The third electron miniband of an InAs/InP superlattice with four layers in 21 nm

At zero in-plane momentum, an electron's envelope u(z) has H = −(d/dz) p (d/dz) + V, with p = (38.1/m) meV nm² for a relative mass m. These model layers repeat without end:

layer | material | d (nm) | V (meV) | m
1 | InP | 3 | 600 | 0.08
2 | InAs | 7 | 0 | 0.023
3 | InP | 1 | 600 | 0.08
4 | InAs | 10 | 0 | 0.023

Enclose miniband 3 for all Bloch vectors, in meV.

All bounds are rounded outwards (lower ones down, upper ones up). Widths, gaps and percentages come from the printed bounds.

A free (Neumann) cut lets u jump, so it can only lower the levels. A hard (Dirichlet) one forces u = 0, and can only raise them. Neither leaves any dependence on the Bloch vector. Cutting all four interfaces leaves boxes with levels V + p(jπ/d)², from j = 0 if free and j = 1 if hard. Here p ≈ 476.25, 1656.5, 476.25, 1656.5 and pπ²/d² ≈ 522.3, 333.7, 4700, 163.5. Rounded outwards, the free levels start 0, 0, 163, 333 and the hard ones 164, 334, 654, 1123.

Cutting through the middles of layers 1 and 3 leaves two wells.

between layers | lowest free levels ≥ | lowest hard levels ≤
1 and 3 | 76.4, 415.3 | 132.9, 600.0
3 and 1 | 50.1, 250.5, 637.9 | 80.9, 347.6, 835.8

Sorted, these put miniband 3 in [250.5, 347.6] and miniband 4 above 415.3, which proves a gap between them.

Each level is certified by a count. A layer's solution with end values u and w gives ⟨H − E⟩ = a(u² + w²) − 2buw, where q = √(|E − V|/p), a = pq cot qd and b = pq/sin qd (hyperbolic if E < V). Adding these forms gives an exact Schur complement, a cyclic matrix in which neighbouring interfaces couple by −b (the last by +b if u is antiperiodic). So the levels below E number Σ ⌊qd/π⌋, over layers with E > V, plus that matrix's negative pivots (Wittrick–Williams).

By Floquet theory the bottom of miniband 3 is the third periodic level. At E = 285.4, with p and q unrounded in the later columns:

layer | E − V | q | qd | a | b
1 | −314.6 | 0.8128 | 2.438 | 393.02 | 68.11
2 | 285.4 | 0.4151 | 2.906 | −2858.50 | 2940.04
3 | −314.6 | 0.8128 | 0.813 | 576.77 | 427.59
4 | 285.4 | 0.4151 | 4.151 | 432.63 | −812.37

From the interface before layer 1, the diagonal is 825.65, −2465.48, −2281.73, 1009.40 and the corner entry 812.37. These rounded entries have pivots 826, −2471, 1216, 0.30, of the same signs as the exact ones, so the count is 1 + 1 = 2 and the bottom is above 285.4.

The top of miniband 3 is the third antiperiodic level. At E = 297.1:

layer | E − V | q | qd | a | b
1 | −302.9 | 0.7975 | 2.393 | 386.21 | 70.01
2 | 297.1 | 0.4235 | 2.964 | −3919.81 | 3982.09
3 | −302.9 | 0.7975 | 0.798 | 573.18 | 429.28
4 | 297.1 | 0.4235 | 4.235 | 362.91 | −789.84

From the interface before layer 1, the diagonal is 749.12, −3533.60, −3346.63, 936.09 and the corner entry −789.84. These rounded entries have pivots 749, −3540, 1133, −1.00, of the same signs as the exact ones, so the count is 1 + 2 = 3 and the top is below 297.1.

Bisecting on the same count gives the levels for each choice of cut:

cut at | bottom ≥ | top ≤ | excess over the last row's width | time
every interface | 163 | 654 | 4140% | –
every barrier | 250.5 | 347.6 | 739% | 0.2 s
middle of layer 1 only | 283.1 | 299.7 | 43% | 55 ms on average
middle of layer 2 only | 114 | 468 | 2957% | –
middle of layer 3 only | 257.0 | 337.6 | 596% | –
middle of layer 4 only | 118 | 298 | 1454% | –
no cut | 285.43 | 297.01 | – | 36 ms

The free cut in layer 3 loses about 28 at the bottom. Adding γu² just after it and subtracting γu² just before it changes nothing in the uncut crystal, but makes the bound 276.11 at γ = 210, 285.42 at γ = 410 and 193.65 at γ = 830 meV nm. These γ are chosen from the uncut crystal's edge state, as about half, once and twice its p(du/dz)/u ≈ 413 there.

With no cut, the bottom is also at most 285.44 and the top at least 297.00, so the width lies in [11.56, 11.58]. Miniband 2 ends in [111.47, 111.48], so the gap below lies in [173.95, 173.97]. Miniband 4 starts in [483.19, 483.20], so the gap above lies in [186.18, 186.20].